The third gap of the optical superlattice cos 4x + 3 cos 8x − 2.5 cos 10x

An atom on the infinite line has H = −d²/dx² + V with V = cos 4x + 3 cos 8x − 2.5 cos 10x, of period π, in recoil units. Bound the gap between bands 3 and 4.

Bounds are rounded outwards (lower ones down, upper ones up). Percentages, and bounds on the gap for this V, come from the printed numbers.

V is even, so by Floquet theory gap n lies between the levels aₙ and bₙ that grow out of cos nx and sin nx. Here they are a₃ and b₃, of antiperiod π. Subdividing the period proves V ≥ v = −5.02, against −6.5 from the amplitudes alone.

a₃ is the second level among cos x, cos 3x, cos 5x, …, where
V cos x = 0.5 cos 3x + 0.5 cos 5x + 1.5 cos 7x + 0.25 cos 9x − 1.25 cos 11x
V cos 3x = 0.5 cos x + 1.5 cos 5x − 0.75 cos 7x + 1.5 cos 11x − 1.25 cos 13x
V cos 5x = 0.5 cos x + 1.5 cos 3x − 1.25 cos 5x + 0.5 cos 9x + 1.5 cos 13x − 1.25 cos 15x
V cos 7x = 1.5 cos x − 0.75 cos 3x + 0.5 cos 11x + 1.5 cos 15x − 1.25 cos 17x
V cos 9x = 0.25 cos x + 0.5 cos 5x + 0.5 cos 13x + 1.5 cos 17x − 1.25 cos 19x
Twice the mean of f(H − E)g, for f and g up to cos 9x, is the matrix

  [1 − E, 0.5, 0.5, 1.5, 0.25]
  [0.5, 9 − E, 1.5, −0.75, 0]
  [0.5, 1.5, 23.75 − E, 0, 0.5]
  [1.5, −0.75, 0, 49 − E, 0]
  [0.25, 0, 0.5, 0, 81 − E]

At E = 8.864 its pivots in Gaussian elimination (exact in sign) are −7.86, 0.168, 0.934, −1.61 and 75.3. As two are negative, min–max gives a₃ < 8.864. On the omitted waves H − E ≥ q² + v − E, where q ≥ 11 is the wave number. So the Schur complement is at least the matrix minus Σ uuᵀ/(q² + v − E), with u each wave's column of couplings. For the lower bound take E = 8.832:

omitted | u | denominator
cos 11x | (−1.25, 1.5, 0, 0.5, 0) | 121 − 5.02 − 8.832 = 107.148
cos 13x | (0, −1.25, 1.5, 0, 0.5) | 169 − 5.02 − 8.832 = 155.148
cos 15x | (0, 0, −1.25, 1.5, 0) | 225 − 5.02 − 8.832 = 211.148
cos 17x | (0, 0, 0, −1.25, 1.5) | 289 − 5.02 − 8.832 = 275.148
cos 19x | (0, 0, 0, 0, −1.25) | 361 − 5.02 − 8.832 = 347.148

The entries that change are
(1, 1): −7.832 − 1.5625/107.148 ≈ −7.846583
(1, 2): 0.5 + 1.875/107.148 ≈ 0.517499
(1, 4): 1.5 + 0.625/107.148 ≈ 1.505833
(2, 2): 0.168 − 2.25/107.148 − 1.5625/155.148 ≈ 0.136930
(2, 3): 1.5 + 1.875/155.148 ≈ 1.512085
(2, 4): −0.75 − 0.75/107.148 ≈ −0.757000
(2, 5): 0 + 0.625/155.148 ≈ 0.004028
(3, 3): 14.918 − 2.25/155.148 − 1.5625/211.148 ≈ 14.896098
(3, 4): 0 + 1.875/211.148 ≈ 0.008880
(3, 5): 0.5 − 0.75/155.148 ≈ 0.495166
(4, 4): 40.168 − 0.25/107.148 − 2.25/211.148 − 1.5625/275.148 ≈ 40.149332
(4, 5): 0 + 1.875/275.148 ≈ 0.006815
(5, 5): 72.168 − 0.25/155.148 − 2.25/275.148 − 1.5625/347.148 ≈ 72.153710

The pivots become −7.85, 0.171, 0.973, 0.333 and 61.3. As only one is negative, a₃ ≥ 8.832.

b₃ is the second level among sin x, sin 3x, sin 5x, …, where
V sin x = −0.5 sin 3x + 0.5 sin 5x − 1.5 sin 7x + 2.75 sin 9x − 1.25 sin 11x
V sin 3x = −0.5 sin x − 1.5 sin 5x + 1.75 sin 7x + 1.5 sin 11x − 1.25 sin 13x
V sin 5x = 0.5 sin x − 1.5 sin 3x + 1.25 sin 5x + 0.5 sin 9x + 1.5 sin 13x − 1.25 sin 15x
V sin 7x = −1.5 sin x + 1.75 sin 3x + 0.5 sin 11x + 1.5 sin 15x − 1.25 sin 17x
V sin 9x = 2.75 sin x + 0.5 sin 5x + 0.5 sin 13x + 1.5 sin 17x − 1.25 sin 19x
Up to sin 9x the matrix is

  [1 − E, −0.5, 0.5, −1.5, 2.75]
  [−0.5, 9 − E, −1.5, 1.75, 0]
  [0.5, −1.5, 26.25 − E, 0, 0.5]
  [−1.5, 1.75, 0, 49 − E, 0]
  [2.75, 0, 0.5, 0, 81 − E]

At E = 8.815 its pivots are −7.82, 0.217, 6.65, −0.395 and 83.8. As two are negative, b₃ < 8.815. For the lower bound take E = 8.784:

omitted | u | denominator
sin 11x | (−1.25, 1.5, 0, 0.5, 0) | 121 − 5.02 − 8.784 = 107.196
sin 13x | (0, −1.25, 1.5, 0, 0.5) | 169 − 5.02 − 8.784 = 155.196
sin 15x | (0, 0, −1.25, 1.5, 0) | 225 − 5.02 − 8.784 = 211.196
sin 17x | (0, 0, 0, −1.25, 1.5) | 289 − 5.02 − 8.784 = 275.196
sin 19x | (0, 0, 0, 0, −1.25) | 361 − 5.02 − 8.784 = 347.196

The entries that change are
(1, 1): −7.784 − 1.5625/107.196 ≈ −7.7985761
(1, 2): −0.5 + 1.875/107.196 ≈ −0.4825087
(1, 4): −1.5 + 0.625/107.196 ≈ −1.4941696
(2, 2): 0.216 − 2.25/107.196 − 1.5625/155.196 ≈ 0.1849425
(2, 3): −1.5 + 1.875/155.196 ≈ −1.4879185
(2, 4): 1.75 − 0.75/107.196 ≈ 1.7430035
(2, 5): 0 + 0.625/155.196 ≈ 0.0040272
(3, 3): 17.466 − 2.25/155.196 − 1.5625/211.196 ≈ 17.4441039
(3, 4): 0 + 1.875/211.196 ≈ 0.0088780
(3, 5): 0.5 − 0.75/155.196 ≈ 0.4951674
(4, 4): 40.216 − 0.25/107.196 − 2.25/211.196 − 1.5625/275.196 ≈ 40.1973364
(4, 5): 0 + 1.875/275.196 ≈ 0.0068133
(5, 5): 72.216 − 0.25/155.196 − 2.25/275.196 − 1.5625/347.196 ≈ 72.2017128

The pivots become −7.80, 0.215, 6.74, 0.127 and 45.6. As only one is negative, b₃ ≥ 8.784.

So 0.017 ≤ a₃ − b₃ ≤ 0.08. With other numbers of waves in each sector:

waves | b₃ | a₃ | uncertainty/gap | time
2 | [8.69, 9.04] | [8.78, 9.04] | 1272% | 2 ms
3 | [8.77, 8.90] | [8.830, 8.875] | 365% | 2 ms
4 | [8.784, 8.815] | [8.832, 8.864] | 131% | 2 ms
5 | [8.784, 8.815] | [8.832, 8.864] | 131% | 2 ms
6 | [8.7851, 8.7933] | [8.832, 8.846] | 46% | 2 ms
7 | [8.78536, 8.78555] | [8.83331, 8.83343] | 0.65% | 2 ms
8 | [8.785370, 8.785388] | [8.8333199, 8.8333243] | 0.047% | 2 ms
9 | [8.7853710, 8.7853743] | [8.8333199, 8.8333234] | 0.014% | 2 ms
10 | [8.7853710, 8.7853730] | [8.8333200, 8.8333223] | 0.0090% | 2 ms
11 | [8.78537110, 8.78537122] | [8.83332003, 8.83332031] | 0.00083% | 2 ms

The gap therefore lies in [0.04794881, 0.04794921].

No sum of the steps 4, 8 and 10 takes wave number −3 to 3, so this gap opens only through scattering that includes a backward step.

Changing one amplitude:

amplitude of cos 10x | a₃ − b₃
2.5 | [−0.0480, −0.0479]
0 | 0, as the period shortens
−1.25 | [0.0240, 0.0241]
−2.5 | [0.0479, 0.0480]
−5 | [0.0950, 0.0951]
−7.5 | [0.140, 0.141]